A strict-correlation bound on the ground state of three electrons hopping on 9 sites of a triangular lattice

A finite lattice model has three spin-½ electrons, at most two per site. Along two unit vectors at 60°, the sites are A (1,0), B (2,0), C (3,0), D (1,1), E (2,1), F (3,1), G (0,2), H (1,2), J (2,2):

  A B C
   D E F
  G H J

The Coulomb pair energy 36/r is rounded to w = 36, 21, 18, 14 at squared distances r² = 1, 3, 4, 7. A pair on one site has w = 50. A neutralizing background, −(1/3)Σ_j w_ij, gives the rounded site energies v = A −76, B −91, C −83, D −97, E −103, F −82, G −76, H −91, J −83. With n_i counting the particles on site i, the Hamiltonian is Ĥ = T + Σ v_i n_i + W, where W is the total repulsion and T hops with amplitude −t = −5 along the bonds AB, AD, BC, BD, BE, CE, CF, DE, DG, DH, EF, EH, EJ, FJ, GH, HJ. E₀ is its lowest eigenvalue.

Bounds are rounded outwards (lower ones down, upper ones up). Gaps come from the printed numbers.

The pair energies are
   A  B  C  D  E  F  G  H  J
A 50 36 18 36 21 14 21 18 14
B    50 36 36 36 21 18 21 18
C       50 21 36 36 14 18 21
D          50 36 18 36 36 21
E             50 36 21 36 36
F                50 14 21 36
G                   50 36 18
H                      50 36
J                         50

Upper bounds. Without hopping, the best configuration (list of occupied sites) is BFH, with repulsion 21 + 21 + 21 = 63 and site energy −264, so E₀ ≤ −201. A trial vector from diagonalizing 324 states of least |S_z| gives E₀ ≤ −233.89, with ⟨n⟩ = A 0.19, B 0.30, C 0.24, D 0.60, E 0.49, F 0.44, G 0.19, H 0.30, J 0.24 (rounding makes them total 2.99). Gaps are relative to the 32.89 that hopping gains.

Lower bounds. For any potential u, Ĥ = (T + Σ (v_i + u_i) n_i) + (W − Σ u_i n_i). The first part describes free fermions, and is at least the sum of its lowest filled levels, which are rounded down here. The second is classical, and is at least its minimum over the 156 configurations.
1. Take u = 0. The filled levels sum to −2·114.31 − 98.63 = −327.25. The classical minimum is 49, at AFG. So E₀ ≥ −278.25 (gap 135%).
2. Take u = −v, which leaves bare hopping. The filled levels sum to −2·19.62 − 8.69 = −47.93. The classical minimum is 63 − 264 = −201, at BFH. So E₀ ≥ −248.93 (gap 46%).
3. Take the mean field of the trial occupations, Σ_{j≠i} w_ij ⟨n_j⟩ + 25⟨n_i⟩, rounded and shifted: u = (0, 15, 8, 15, 26, 4, 0, 15, 8). The filled levels sum to −2·97.16 − 86.47 = −280.79. The classical minimum is 63 − 34 = 29, at BFH. So E₀ ≥ −251.79 (gap 54%).
4. Maximize over u, which is Kohn–Sham theory with the strictly correlated functional, and round: u = (0, 12, 3.5, 22, 29, 5, 0, 12, 3.5). The filled levels sum to −2·96.58 − 85.66 = −278.82. The classical minimum is 92 − 58 = 34, at AEE (tied with AEG, AEH, BEG, BFH, CDJ, DEF and EEG). So E₀ ≥ −244.82 (gap 33%).

Before u is rounded, mixtures of the free ground states and of the classical minima share one density, A 0.16, B 0.41, C 0.36, D 0.39, E 0.44, F 0.32, G 0.16, H 0.41, J 0.36 (uncertified; rounding makes them total 3.01). The gap of 10.93 has two sources: the trial vector lies 3.10 above step 4's sum of levels and 7.83 above its classical minimum. Eight of the vector's likeliest configurations are
configuration | repulsion W | Σu | W − Σu above its minimum | probability
DEF | 36 + 18 + 36 = 90 | 56 | 0 | 0.058
BDF | 36 + 21 + 18 = 75 | 39 | 2 | 0.045
DFH | 18 + 36 + 21 = 75 | 39 | 2 | 0.045
BFH | 21 + 21 + 21 = 63 | 29 | 0 | 0.041
CDE | 21 + 36 + 36 = 93 | 54.5 | 4.5 | 0.032
DEJ | 36 + 21 + 36 = 93 | 54.5 | 4.5 | 0.032
DDF | 50 + 18 + 18 = 86 | 49 | 3 | 0.030
BDJ | 36 + 18 + 21 = 75 | 37.5 | 3.5 | 0.028

Changing the hopping, with u optimized anew and each gap relative to that hopping's gain:
t | E₀ ≥, with u = 0 | E₀ ≥, best u | E₀ ≤ | gap
1 | −255.3 | −208.10 | −202.56 | 355%
2 | −258.9 | −217.04 | −208.30 | 120%
5 | −278.3 | −244.82 | −233.89 | 33%
8 | −303.3 | −273.35 | −261.59 | 19%
20 | −414.4 | −388.15 | −375.27 | 7.4%
80 | −987.5 | −963.10 | −949.49 | 1.8%